The order of the low levels of He₂H₂⁴⁺ (line, R = 1.5 bohr)

Two electrons move in the continuum around fixed nuclei: He(1), H(1), H(2) and He(2) lie on a line in that order, with spacing R, where R = 1.5. In atomic units Ĥ = h₁ + h₂ + 1/r₁₂, with h = −∇²/2 − 2/r_He(1) − 1/r_H(1) − 1/r_H(2) − 2/r_He(2). Energies omit the nuclear repulsion, 1/1.5 + 2·2/1.5 + 2·2/3 + 4/4.5 ≈ 5.556. The point group is D∞h, of whose rotations about the z axis only multiples of 45° are used to sort the states. Levels are numbered 1¹Σg⁺, 2¹Σg⁺, … in each sector. How much of their order can be proved?

Bounds are rounded outwards (lower ones down, upper ones up). Gaps come from the printed numbers.

The states of h below −0.86 are counted by the eigenvalues above 1 of its Birman–Schwinger kernel. Expanding that in 2024 Sturmians, with a bound on the rest, shows that eigenvalue number 27 is at most 0.993, so there are only 26: 6×σg + 4×σu + 3×πu + 2×πg + δg + δu + φu. Gaussian orbitals |i⟩ approximate those, and 2×σu + 2×πu + 3×σg + πg more allow for correlation. Bounds on their residuals prove h ≥ Σ eᵢ|i⟩⟨i| − 0.86(1 − P), where P projects on all 37. These are the main ones used below, with their radius about the centre of charge, their mean inverse distance from each kind of centre (which shows where they sit) and their e:

orbital | √⟨r²⟩ | ⟨1/r_He(1)⟩ | ⟨1/r_H(1)⟩ | e
1σg | 2.08 | 0.98 | 0.66 | −3.565
1σu | 2.23 | 1.08 | 0.58 | −3.505
2σg | 1.64 | 0.66 | 0.93 | −2.804
2σu | 1.92 | 0.63 | 0.89 | −2.063
1πu | 2.2 | 0.41 | 0.55 | −1.938
3σg | 3.0 | 0.36 | 0.44 | −1.582

Without repulsion a configuration has its bare energy, the sum of its e. A state with an electron outside P is only known to lie above −3.565 − 0.86 = −4.425, a ceiling on every bound from these orbitals. Bazley's projection restores part of the repulsion: by Cauchy–Schwarz, 1/r₁₂ is at least the operator that is (Q r₁₂ Q)⁻¹ on a set Q of configurations and 0 elsewhere, so that replacement lowers every level. Here Q holds all 1369 products, and the true Ĥ in the same space gives upper bounds (56 s). Each gap is relative to the level's distance below the one-electron ion at −3.563.

level | leading configuration (uncertified) | its bare energy | lower | upper | gap
1¹Σg⁺ | (1σg)² 57% | −3.565 − 3.565 = −7.130 | −6.813 | −6.808 | 0.15%
1³Σu⁺ | 1σg 1σu 99% | −3.565 − 3.505 = −7.070 | −6.809 | −6.804 | 0.15%
1¹Σu⁺ | 1σg 1σu 75% | −3.565 − 3.505 = −7.070 | −6.196 | −6.152 | 1.7%
2¹Σg⁺ | (1σu)² 40% | −3.505 − 3.505 = −7.010 | −6.182 | −6.138 | 1.7%
1³Σg⁺ | 1σg 2σg 97% | −3.565 − 2.804 = −6.369 | −5.942 | −5.935 | 0.30%
2³Σu⁺ | 1σu 2σg 96% | −3.505 − 2.804 = −6.309 | −5.886 | −5.877 | 0.39%
3¹Σg⁺ | 1σg 2σg 64% | −3.565 − 2.804 = −6.369 | −5.732 | −5.677 | 2.6%
2¹Σu⁺ | 1σu 2σg 62% | −3.505 − 2.804 = −6.309 | −5.721 | −5.669 | 2.5%
3³Σu⁺ | 1σg 2σu 95% | −3.565 − 2.063 = −5.628 | −5.157 | −5.138 | 1.2%
1³Πu | 1σg 1πu 88% | −3.565 − 1.938 = −5.503 | −5.142 | −5.136 | 0.38%
1¹Πu | 1σg 1πu 84% | −3.565 − 1.938 = −5.503 | −5.122 | −5.114 | 0.52%
2³Σg⁺ | 1σu 2σu 94% | −3.505 − 2.063 = −5.568 | −5.113 | −5.095 | 1.2%
1¹Πg | 1σu 1πu 78% | −3.505 − 1.938 = −5.443 | −5.101 | −5.096 | 0.33%
1³Πg | 1σu 1πu 82% | −3.505 − 1.938 = −5.443 | −5.097 | −5.092 | 0.33%
4¹Σg⁺ | (2σg)² 64% | −2.804 − 2.804 = −5.608 | −5.016 | −4.973 | 3.0%
3¹Σu⁺ | 1σg 2σu 72% | −3.565 − 2.063 = −5.628 | −5.010 | −4.933 | 5.6%
5¹Σg⁺ | 1σu 2σu 51% | −3.505 − 2.063 = −5.568 | −4.945 | −4.883 | 4.7%
3³Σg⁺ | 1σg 3σg 84% | −3.565 − 1.582 = −5.147 | −4.847 | −4.842 | 0.39%

The same calculation puts every other level at −4.835 or above, so exactly 8·1 + 2·2 + 6·3 + 2·6 = 42 states lie lower, counting each level's spin and spatial degeneracy. The proved order is {1¹Σg⁺, 1³Σu⁺} < {1¹Σu⁺, 2¹Σg⁺} < 1³Σg⁺ < 2³Σu⁺ < {3¹Σg⁺, 2¹Σu⁺} < {3³Σu⁺, 1³Πu} < 1¹Πu < {2³Σg⁺, 1¹Πg, 1³Πg} < {4¹Σg⁺, 3¹Σu⁺, 5¹Σg⁺} < 3³Σg⁺, with chains of overlapping enclosures in braces. Within braces, 4¹Σg⁺ lies below 5¹Σg⁺. Repulsion puts 1³Πg below 3¹Σu⁺, although 1σu 1πu starts 0.185 above 1σg 2σu.

Separate Temple–Lehmann bounds with correlated Gaussians narrow 1¹Σg⁺ to [−6.8083595, −6.8083449], 1³Σu⁺ to [−6.80456296, −6.80455815], 1¹Σu⁺ to [−6.1574241, −6.1573453], 2¹Σg⁺ to [−6.14317, −6.14271] and 3¹Σg⁺ to [−5.68506, −5.68414]. That sharpens the order to 1¹Σg⁺ < 1³Σu⁺ < 1¹Σu⁺ < 2¹Σg⁺ < 1³Σg⁺ < 2³Σu⁺ < {2¹Σu⁺, 3¹Σg⁺} < {3³Σu⁺, 1³Πu} < 1¹Πu < {2³Σg⁺, 1¹Πg, 1³Πg} < {4¹Σg⁺, 3¹Σu⁺, 5¹Σg⁺} < 3³Σg⁺. Within braces, 4¹Σg⁺ lies below 5¹Σg⁺.

Where one configuration makes up at least half of both a triplet and a singlet of the same symmetry, the best of these enclosures test Hund's rule. The means are those of the pure configuration in each spin:

configuration | levels | ⟨r₁₂⟩ | ⟨1/r₁₂⟩ | singlet − triplet | lower level
1σg 1σu | 1³Σu⁺, 1¹Σu⁺ | 3.98, 1.23 | 0.269, 1.13 | [0.64713405, 0.64721766] | triplet
1σg 2σg | 1³Σg⁺, 3¹Σg⁺ | 2.51, 2.24 | 0.458, 0.722 | [0.24994, 0.25786] | triplet
1σu 2σg | 2³Σu⁺, 2¹Σu⁺ | 2.74, 2.24 | 0.452, 0.667 | [0.156, 0.217] | triplet
1σg 2σu | 3³Σu⁺, 3¹Σu⁺ | 2.57, 2.43 | 0.497, 0.674 | [0.128, 0.224] | triplet
1σg 1πu | 1³Πu, 1¹Πu | 2.86, 2.70 | 0.416, 0.478 | [0.014, 0.028] | triplet
1σu 2σu | 2³Σg⁺, 5¹Σg⁺ | 2.69, 2.51 | 0.476, 0.658 | [0.150, 0.230] | triplet
1σu 1πu | 1³Πg, 1¹Πg | 2.90, 2.87 | 0.410, 0.447 | [−0.009, 0.001] | undecided